Is there a gap in a qubit chain with the moves 001 ↔ 111, 010 ↔ 011 and 101 ↔ 110?

Each site of an infinite chain has the states |0⟩, |1⟩, and H = Σhᵢ, where hᵢ acts on 3 consecutive sites as P₁ + P₂ + P₃ + (1/2)P₄, with orthogonal projectors on
P₁: 2|001⟩ − 3|111⟩
P₂: 2|010⟩ − |011⟩
P₃: 3|101⟩ − |110⟩
P₄: |100⟩
Bound Δ, the infimum of the positive spectrum over all finite defects and domain walls between zero-energy states.

All bounds are rounded outwards (lower ones down, upper ones up). The percentage width comes from the printed bounds, as does the percentage after “at least”, which is rounded down.

Up to period 3, the repeating pattern on which no term acts is 0.

Upper bounds. H maps a finite defect in such patterns only to other shapes and positions of it, and any positive level among these is at least Δ (z is the Bloch phase per step, tried at ±1). A search of hundreds of defects for low levels gave this example:
- …000 11111111 000… reaches more than 1000 shapes. Keeping 3, 10, 40, 200, 1000 of them, always adding the narrowest neighbour (widths up to 8, 8, 8, 9, 11), and minimizing ⟨H²⟩/⟨H⟩, which ignores zero modes, gives Δ ≤ 2.65, 0.729, 0.656, 0.6515, 0.6512, the last at z = 1.

On 4 sites, h₁+h₂ splits the strings on which it acts into connected classes:
0001 0100 0101 0110 0111: [[40,0,0,0,−60], [0,169,0,−52,0], [0,0,221,−39,−52], [0,−52,−39,39,0], [−60,0,−52,0,116]]/130, characteristic polynomial 6500x⁵ − 29250x⁴ + 43690x³ − 23425x² + 2530x − 36, eigenvalues 0.0167, 0.120, 0.996, 1.43, …
the 9 strings connected to 0010: eigenvalues 0.0692, 0.399, 0.503, 0.651, …
1000: 1/2

On 5 sites, h₁+h₂+h₃ has these classes:
the 20 strings connected to 00001: eigenvalues 0.0625, 0.202, 0.526, 0.542, …
the 10 strings connected to 00010: eigenvalues 0.0896, 0.508, 0.594, 0.800, …
10000: 1/2

A short certificate, checked exactly, is M = 0.81{h₁,h₂} + 0.33{h₂,h₃} − 0.14{h₃,h₄} + 0.79{h₁,h₃} + 0.21{h₂,h₄} + {h₁,h₄} + ΣᵢΣ_P aᵢ(P) g(P) Pᵢ ≥ 0, where h = Σg(P) P:
projector | g | a₁, a₂, a₃, a₄ | g − Σa
P₁ | 1 | −0.14, 0.24, 0.41, 0.24 | 0.25
P₂ | 1 | 0.03, 0.15, 0.15, 0.42 | 0.25
P₃ | 1 | −0.4, 0.35, 0.4, 0.4 | 0.25
P₄ | 1/2 | 0.05, 0.1, −0.03, 0.13 | 0.25
The anticommutators have total weight 1 at each distance up to 3, as in H², and farther terms commute and have products ≥ 0. So the translates of M add up to at most H² − 0.25H, and Δ ≥ 0.25.

Lower bounds. Let εₘ be the least nonzero level of m consecutive terms with open ends. Terms more than 2 apart commute, so their products are ≥ 0, and ‖h‖ ≤ 1. Squaring the block and adding its translates, as Knabe did, then gives Δ ≥ (mεₘ − 2²)/(m − 2), which no length below makes positive. More flexibly, a semidefinite program makes Σᵢⱼhᵢhⱼ/(m − |i − j|) − γΣhᵢ/m + Y⊗1 − 1⊗Y ≥ 0 on the block, where Y acts on the excited states of m − 1 terms, within each class of strings that they connect. Over all translates Y cancels and only distant products are missing, so H² ≥ γH and Δ ≥ γ.
m | largest matrix | εₘ ≥ | in the class of | unknowns in Y | γ | seconds
3 | 20 | 0.0625 | 00001 | 61 | 0.409 | 0.04
4 | 41 | 0.0671 | 000001 | 266 | 0.580 | 0.1
5 | 84 | 0.0723 | 0000001 | 1093 | 0.618 | 1
6 | 169 | 0.0726 | 00000001 | 4474 | 0.6425 | 23
7 | 340 | 0.0729 | 000000001 | – | not run | 0.07

What mattered at m = 5. Each version of that inequality is limited by a worst block state (uncertified), whose products at distance 0, 1, … add up to about the best γ, in units of its energy. With Y = 0 it has 2, 2, 41, 18, 37% of its energy on successive terms, whereas Y forces equal shares.
version | % of its energy in the leading parts of h | products by distance | γ
Y = 0 | P₁: 76, P₂: 14, P₃: 7, P₄: 3 | 0.987, −0.530, −0.844, 0.067, 0.055 | none
no products beyond distance 2 | P₄: 77, P₁: 16, P₂: 4, P₃: 3 | 0.615, −0.061, −0.084 | 0.470
full | P₄: 78, P₁: 16, P₂: 4, P₃: 2 | 0.611, −0.057, −0.066, 0.104, 0.027 | 0.618

So 0.6425 ≤ Δ ≤ 0.6512, a width of 1.3% of the upper bound. The level ε₇ ≤ 0.0730, with <1, <1, 4, 2, 41, 21, 32% of its energy on successive terms, lies at least 88% below Δ: the ends put it inside the bulk gap.